The anatomy of a DQG certificate for HOF⁺, (9e, 7o)

The model geometry is Cs, with these bond lengths in Å: O–F 1.28; O–H 1.02. Angle: H–O–F 105°. H is the Coulomb Hamiltonian of 9 electrons in the 7 natural orbitals of a ²A″ CASSCF/cc-pVDZ solution, with 4 inner orbitals (4 a′) kept full. This finite model is defined by its integrals in double precision, and its lower bounds say nothing about the continuum.

Orbitals (Cs labels; main atomic weights):
1 (a′): on O; O 2s 73%, O 2p 16%
2 (a′): σ(O–H); O 2p 69%, H 1s 23%
3 (a″): π(O–F); F 2p 75%, O 2p 25%
4 (a′): σ(O–F); F 2p 54%, O 2p 44%
5 (a″): π*(O–F); O 2p 74%, F 2p 26%
6 (a′): σ*(O–F); O 2p 44%, F 2p 40%
7 (a′): σ*(O–H); H 1s 62%, O 2p 17%, non-valence 14%

The determinant Φ with occupations |2222100⟩ and unpaired spins up lies at −174.3002 hartree. E is H's lowest doublet eigenvalue, in millihartree (mEh) from there, and −E will be called the correlation energy. Which spin and symmetry blocks of the D, Q and G conditions carry the lower bound, and which squares hold its slack?

Energy bounds are rounded outwards (lower ones down, upper ones up). The gaps and percentages that follow come from the printed numbers, except the channels' shares in Φ and Ψ, which are rounded to add up to 100%.

⟨H⟩ is linear in the one- and two-electron density matrices (the moments), so its minimum under conditions that every state obeys is a lower bound, here certified in interval arithmetic. The minimizing moments are called the optimum. With annihilators a, occupations n = a†a and their total N, ⟨B†B⟩ ≥ 0 for any linear combination B of monomials aa (D), a†a† (Q) or a†a (G). For aaa (T1) or a†aa (T2), the three-electron terms cancel in ⟨B†B + BB†⟩ ≥ 0. T2′ is ⟨B†B + CC†⟩ ≥ 0, where C is of type a†aa and B adds single annihilators to it. The moments are averaged over the doublet (Φ's and Ψ's below, too), and obey the sum rules ⟨S²⟩ = 3/4 and ⟨X(N − 9)⟩ = 0 for X = 1 or a†a. So the 9 electrons form 12 singlet and 24 triplet pairs, and the 5 holes 4 and 6. The singlet operators are P(p,q) = (a_p↑a_q↓ + a_q↑a_p↓)/√2, P(p,p) = a_p↑a_p↓ and C(p,q) = (a†_p↑a_q↑ + a†_p↓a_q↓)/√2, and the triplets are represented by R(p,q) = a_p↑a_q↑ and M(p,q) = a†_p↑a_q↓. Each condition thus splits into a singlet and a triplet channel, which are matrices with a row for each operator.

Full CI (240 ²A″ functions) gives a state Ψ with the leading weights |2222100⟩ 0.938, |2211210⟩ 0.025, |2220120⟩ 0.017, |2022102⟩ 0.0086, |2121111⟩ 0.0024, |2112201⟩ 0.0011 and occupations 1.996, 1.976, 1.970, 1.934, 1.028, 0.070, 0.025. Ψ proves E ≤ −116.575 and is numerically exact, so a lower bound's gap to that is its own slack. DQG gives E ≥ −130.84 in 0.09 s, a gap of 14.265 mEh, or 12% of the correlation energy.

The multipliers found write H − L = Σ w B†B, with L the bound and w ≥ 0 in mEh, up to the sum rules and the spin average. So in Φ the squares add up to −L = 130.84 mEh. These are the largest, with the leading terms of each normalized B (all such details are uncertified).
block | terms of B that annihilate Φ | its other terms | w | ⟨B†B⟩ in Φ | product
G singlet A′ | 0.67 C(4,6) + 0.34 C(3,5) + 0.29 C(7,7) + … | 0.26 C(2,2) − 0.19 C(4,4) − 0.18 C(3,3) + 0.17 C(5,3) + 0.14 C(6,4) + … | 1785 | 0.038 | 67.8
G singlet A′ | 0.79 C(2,7) + 0.34 C(7,7) − 0.24 C(1,2) + … | 0.28 C(2,2) − 0.12 C(4,4) + 0.09 C(7,2) − 0.09 C(5,5) − 0.08 C(1,1) + … | 1133 | 0.013 | 14.7
G triplet A′ | 0.62 M(2,7) − 0.52 M(1,6) − 0.38 M(4,6) + … | −0.07 M(7,2) + 0.07 M(5,5) + 0.07 M(6,4) + 0.04 M(5,3) + 0.02 M(6,1) + … | 951 | 0.013 | 12.4
Q singlet A′ | 0.81 P†(1,1) + 0.26 P†(1,6) + 0.24 P†(4,4) + … | 0.08 P†(6,6) + 0.04 P†(7,7) − 0.03 P†(6,7) | 721 | 0.0093 | 6.71
That is 78% of the sum.

In Ψ they add up to the gap, and the bound would be exact if every B annihilated Ψ. These are the largest there.
block | terms of B that annihilate Φ | its other terms | w | ⟨B†B⟩ in Ψ | product
G singlet A′ | 0.67 C(4,6) + 0.34 C(3,5) + 0.29 C(7,7) + … | 0.26 C(2,2) − 0.19 C(4,4) − 0.18 C(3,3) + 0.17 C(5,3) + 0.14 C(6,4) + … | 1785 | 0.0013 | 2.32
G triplet A′ | 0.62 M(2,7) − 0.52 M(1,6) − 0.38 M(4,6) + … | −0.07 M(7,2) + 0.07 M(5,5) + 0.07 M(6,4) + 0.04 M(5,3) + 0.02 M(6,1) + … | 951 | 0.00091 | 0.865
G singlet A′ | 0.51 C(1,6) + 0.47 C(6,7) − 0.45 C(2,6) + … | 0.14 C(4,4) − 0.05 C(2,2) − 0.05 C(5,5) − 0.04 C(1,1) + 0.03 C(6,1) + … | 256 | 0.0030 | 0.768
G singlet A′ | 0.79 C(2,7) + 0.34 C(7,7) − 0.24 C(1,2) + … | 0.28 C(2,2) − 0.12 C(4,4) + 0.09 C(7,2) − 0.09 C(5,5) − 0.08 C(1,1) + … | 1133 | 0.00067 | 0.759
That is 33% of the sum.

Each channel's share of those two sums, over all its squares before rounding, and the bound without it:
channel | rows | in Φ | in Ψ | E ≥ without it | factor on the gap
D singlet | 28 | 3% | 3% | −132.45 | ×1.11
D triplet | 21 | < 1% | 1% | −130.86 | ×1.00
Q singlet | 28 | 10% | 20% | −177.5 | ×4.27
Q triplet | 21 | 1% | 6% | −133.14 | ×1.16
G singlet | 49 | 69% | 45% | −466 | ×24.5
G triplet | 49 | 17% | 25% | −140.4 | ×1.67

Without the G singlet, the optimum violates G, for example on orbitals 6 [σ*(O–F)] and 7 [σ*(O–H)]. For B = a†₆↑a₇↑, B†B = (1−n₆↑)n₇↑ = n₇↑ − n₆↑n₇↑ has the mean 0.011 in Ψ, but −0.036 in that optimum.

Without the Q singlet, the optimum violates Q, for example on orbitals 3 [π(O–F)] and 5 [π*(O–F)]. Take B₁ = a†₃↑a†₃↓ and B₂ = a†₅↑a†₅↓.
rounded mean of | Ψ | optimum
B₁†B₁ = (1−n₃↑)(1−n₃↓) = 1 − n₃↑ − n₃↓ + n₃↑n₃↓ | 0.001 | −0.012
B₂†B₂ = (1−n₅↑)(1−n₅↓) = 1 − n₅↑ − n₅↓ + n₅↑n₅↓ | 0.000 | −0.021
B₁†B₂ = a₃↓a₃↑a†₅↑a†₅↓ = a†₅↑a†₅↓a₃↓a₃↑ | 0.000 | −0.128
The last column's −0.021 for B₂ is already impossible, and the cross term makes it worse. For B = B₁ + B₂, ⟨B†B⟩ = −0.012 − 0.021 − 2×0.128 = −0.289, against 0.001 in Ψ.

Without the G triplet, the optimum violates G, for example on orbitals 4 [σ(O–F)] and 6 [σ*(O–F)]. Take B₁ = a†₄↑a₄↓ and B₂ = a†₆↑a₆↓.
rounded mean of | Ψ | optimum
B₁†B₁ = (1−n₄↑)n₄↓ = n₄↓ − n₄↑n₄↓ | 0.015 | 0.011
B₂†B₂ = (1−n₆↑)n₆↓ = n₆↓ − n₆↑n₆↓ | 0.015 | 0.005
B₁†B₂ = a†₄↓a₄↑a†₆↑a₆↓ = a†₄↓a†₆↑a₆↓a₄↑ | −0.013 | −0.018
In the last column the cross term's size exceeds the Cauchy–Schwarz limit √(0.011×0.005) = 0.007. For B = B₁ + B₂, ⟨B†B⟩ = 0.011 + 0.005 − 2×0.018 = −0.020, against 0.004 in Ψ.

Without the Q triplet, the optimum violates Q, for example on orbitals 4 [σ(O–F)] and 6 [σ*(O–F)]. For B = a†₄↑a†₆↑, B†B = (1−n₄↑)(1−n₆↑) = 1 − n₄↑ − n₆↑ + n₄↑n₆↑ has the mean 0.001 in Ψ, but −0.005 in that optimum.

Without the D singlet, the optimum violates D, for example on orbitals 4 [σ(O–F)], 5 [π*(O–F)] and 6 [σ*(O–F)]. Take B₁ = a₄↓a₄↑, B₂ = a₅↓a₅↑ and B₃ = a₆↓a₆↑.
rounded mean of | Ψ | optimum
B₁†B₁ = n₄↑n₄↓ | 0.952 | 0.947
B₂†B₂ = n₅↑n₅↓ | 0.028 | 0.041
B₃†B₃ = n₆↑n₆↓ | 0.020 | 0.026
B₁†B₂ = a†₄↑a†₄↓a₅↓a₅↑ | 0.000 | 0.005
B₁†B₃ = a†₄↑a†₄↓a₆↓a₆↑ | −0.129 | −0.137
B₂†B₃ = a†₅↑a†₅↓a₆↓a₆↑ | 0.000 | −0.033
For B = B₁ + 3B₂ + 5B₃, the last column gives ⟨B†B⟩ = 0.947 + 9×0.041 + 25×0.026 + 6×0.005 − 10×0.137 − 30×0.033 = −0.364, against 0.414 in Ψ.

Dropping a single symmetry block of G gives these lower bounds, and factors on the gap.
symmetry | rows | singlet | triplet
A′ | 29 | −463 (×24.3) | −140.4 (×1.67)
A″ | 20 | −132.72 (×1.13) | −131.05 (×1.01)

Adding three-index channels to DQG, one at a time:
added | rows | E ≥ | gap closed | seconds
T1 doublet | 112 | −125.02 | 41% | 0.2
T1 quartet | 35 | −130.07 | 5.4% | 0.1
T2′ doublet | 350 | −117.714 | 92% | 1.1
T2′ quartet | 147 | −124.44 | 45% | 0.2
all four | 644 | −117.714 | 92% | 1.3